The ³X terms of h¹⁰ with contact repulsion: a test of Hund's first rule by pair counting

Ten spin-½ fermions occupy the 22 states of one l = 5 shell, without spin–orbit coupling. With n_λ the number of pairs of orbital angular momentum λ,
H = 100 n₀ + 26 n₂ + 15 n₄ + 12 n₆ + 12 n₈ + 18 n₁₀,
scaled and rounded from a contact repulsion. Bound E, the lowest of the 98 ³X terms, and compare it with the term that Hund's rules pick.

Bounds are rounded outwards (lower ones down, upper ones up), and the certificate's collected terms down. Gaps and percentages come from the printed numbers.

Hund's term ¹¹H occurs once and contains the determinant with m = 5, 4, 3, 2, 1, 0, −1, −2, −3, −4 up. That has n₁ = 27/11, n₃ = 63/11, n₅ = 9, n₇ = 135/11 and n₉ = 171/11, so E(¹¹H) = 0.

Minimizing ⟨H⟩ over mean n_λ ≥ 0, under conditions that every state obeys, bounds E from below. Of the 45 pairs, spin 1 makes Y = n₁ + n₃ + n₅ + n₇ + n₉ = S(S + 1)/2 + 3·10·8/8 = 31 triplets. L = 18 fixes X = 2 n₁ + 6 n₂ + 12 n₃ + 20 n₄ + 30 n₅ + 42 n₆ + 56 n₇ + 72 n₈ + 90 n₉ + 110 n₁₀ at 342 + 10·8·30 = 2742. So E ≥ 168.0, at n₆ = 1/15, n₇ = 31 and n₈ = 209/15. The squares of the charge and spin multipoles of rank k ≤ 10 can't be negative: G_k = 10 + 2 Σ R_k n_λ ≥ 0 and G′_k = 30 + 2 (Σ_(λ odd) − 3 Σ_(λ even)) R_k n_λ ≥ 0, with the 6j symbol R_k = 11(−1)^λ{5 5 λ; 5 5 k}. With v particles unpaired (the seniority), the quasi-spin Casimir gives n₀ = (10 − v)(14 − v)/44. The levels divide into 8 with v = 6, 38 with v = 8 and 52 with v = 10, so n₀ ≤ 8/11.

Each step imposes the violated condition that raises the bound most. Only the closest runners-up are named, and bounds come from the unrounded minima.
1. G₂ = 10 + (390 n₀ + 351 n₁ + 277 n₂ + 176 n₃ + 60 n₄ − 55 n₅ − 149 n₆ − 198 n₇ − 174 n₈ − 45 n₉ + 225 n₁₀)/195 is −34.0 there. Imposing G₂ ≥ 0 gains nothing, but moves the minimum to n₁ ≈ 5.55, n₆ = 14, n₇ ≈ 4.35 and n₉ ≈ 21.10.
2. G₃ = 10 − (2730 n₀ + 2184 n₁ + 1232 n₂ + 129 n₃ − 805 n₄ − 1260 n₅ − 1036 n₆ − 168 n₇ + 924 n₈ + 1260 n₉ − 900 n₁₀)/1365 is −7.2 there. Imposing G₃ ≥ 0 gains nothing, but moves the minimum to n₃ ≈ 7.37, n₅ ≈ 0.685, n₆ = 14, n₇ ≈ 0.592 and n₉ ≈ 22.35.
3. G₄ = 10 + (234 n₀ + 156 n₁ + 36 n₂ − 69 n₃ − 107 n₄ − 60 n₅ + 36 n₆ + 96 n₇ + 36 n₈ − 108 n₉ + 36 n₁₀)/117 is −10.5 there. Imposing G₄ ≥ 0 gives E ≥ 173.2, at n₁ ≈ 3.94, n₅ ≈ 4.68, n₆ ≈ 13.13, n₇ ≈ 2.01, n₉ ≈ 20.37 and n₁₀ ≈ 0.874. In its place, G₅ (which was −6.9) would give 171.5.
4. G₅ = 10 − (156 n₀ + 78 n₁ − 22 n₂ − 72 n₃ − 40 n₄ + 33 n₅ + 59 n₆ − 6 n₇ − 66 n₈ + 45 n₉ − 9 n₁₀)/78 is −17.3 there. Imposing G₅ ≥ 0 gives E ≥ 177.6, at n₁ ≈ 0.865, n₃ ≈ 6.87, n₆ ≈ 10.30, n₇ ≈ 5.77, n₈ ≈ 2.09, n₉ ≈ 17.49 and n₁₀ ≈ 1.62. In its place, G′₃ (which was −22) would give 176.2.
5. G′₃ = 30 + (2730 n₀ − 728 n₁ + 1232 n₂ − 43 n₃ − 805 n₄ + 420 n₅ − 1036 n₆ + 56 n₇ + 924 n₈ − 420 n₉ − 900 n₁₀)/455 is −9.9 there. Imposing G′₃ ≥ 0 gives E ≥ 178.3, at n₁ ≈ 1.40, n₃ ≈ 5.30, n₅ ≈ 2.84, n₆ ≈ 8.47, n₇ ≈ 4.71, n₈ ≈ 3.80, n₉ ≈ 16.74 and n₁₀ ≈ 1.73. In its place, G₆ (which was −3.8) would give 178.1.
Now all 20 hold. For a certificate, subtract the conditions with rounded multipliers, collect terms, and give all 45 pairs the lowest coefficient:
H ≥ H − 1.557 G₂ − 1.202 G₃ − 0.7006 G₄ − 0.2076 G₅ − 0.06951 G′₃ + 12.15 (Y − 31) − 0.04312 (X − 2742)
≥ −297.173 + 97.886 n₀ + 10.569 n₁ + 24.152 n₂ + 10.568 n₃ + 13.606 n₄ + 10.568 n₅ + 10.566 n₆ + 10.568 n₇ + 10.565 n₈ + 10.568 n₉ + 10.565 n₁₀
≥ −297.173 + 45·10.565 ≥ 178.2. The unrounded certificate, which isn't printed, proves the stronger 178.3.

The best ³X vector in 485 determinants, with n_λ ≈ 2×10⁻⁵, 1.54, 0.23, 3.66, 1.44, 5.48, 3.36, 7.81, 5.01, 12.51, 3.96, gives E ≤ 199.4. Its excess of 21.2 over 178.2 comes from the certificate's terms (multiplier times value in the unrounded state), led by 1.202·4.07 for G₃ (23%), 3.041·1.44 for n₄ (21%), 1.557·2.03 for G₂ (15%), 0.7006·4.50 for G₄ (15%) and 13.587·0.231 for n₂ (15%). The linear program (6 ms) leaves a gap of 11% of 199.4, that vector's distance to ¹¹H. For O cubic in the fermion operators, O†O + OO† ≥ 0 has no three-body part. These T1 and T2 conditions (0.2 s) raise the bound to 189.6 (gap 4.9%).
So 189.6 ≤ E − E(¹¹H) ≤ 199.4, with the lower bound from the run with T1 and T2, whose own certificate isn't printed. The ³X terms obey Hund's first rule, as the sum rules already show.

Lower and upper bounds on the lowest term of each of these types, measured from ¹¹H:
term | how many | linear program | + T1, T2 | at most
³T | 221 | 172.6 | 184.3 | 195.4
³U | 196 | 173.9 | 185.4 | 193.9
³V | 155 | 175.3 | 186.7 | 197.8
³W | 132 | 176.8 | 188.1 | 195.4
³X | 98 | 178.3 | 189.6 | 199.4
³Y | 80 | 180.0 | 191.2 | 201.7
³Z | 56 | 181.7 | 193.0 | 199.8
³(L = 21) | 44 | 183.5 | 194.9 | 203.0
³(L = 22) | 28 | 185.4 | 196.9 | 204.0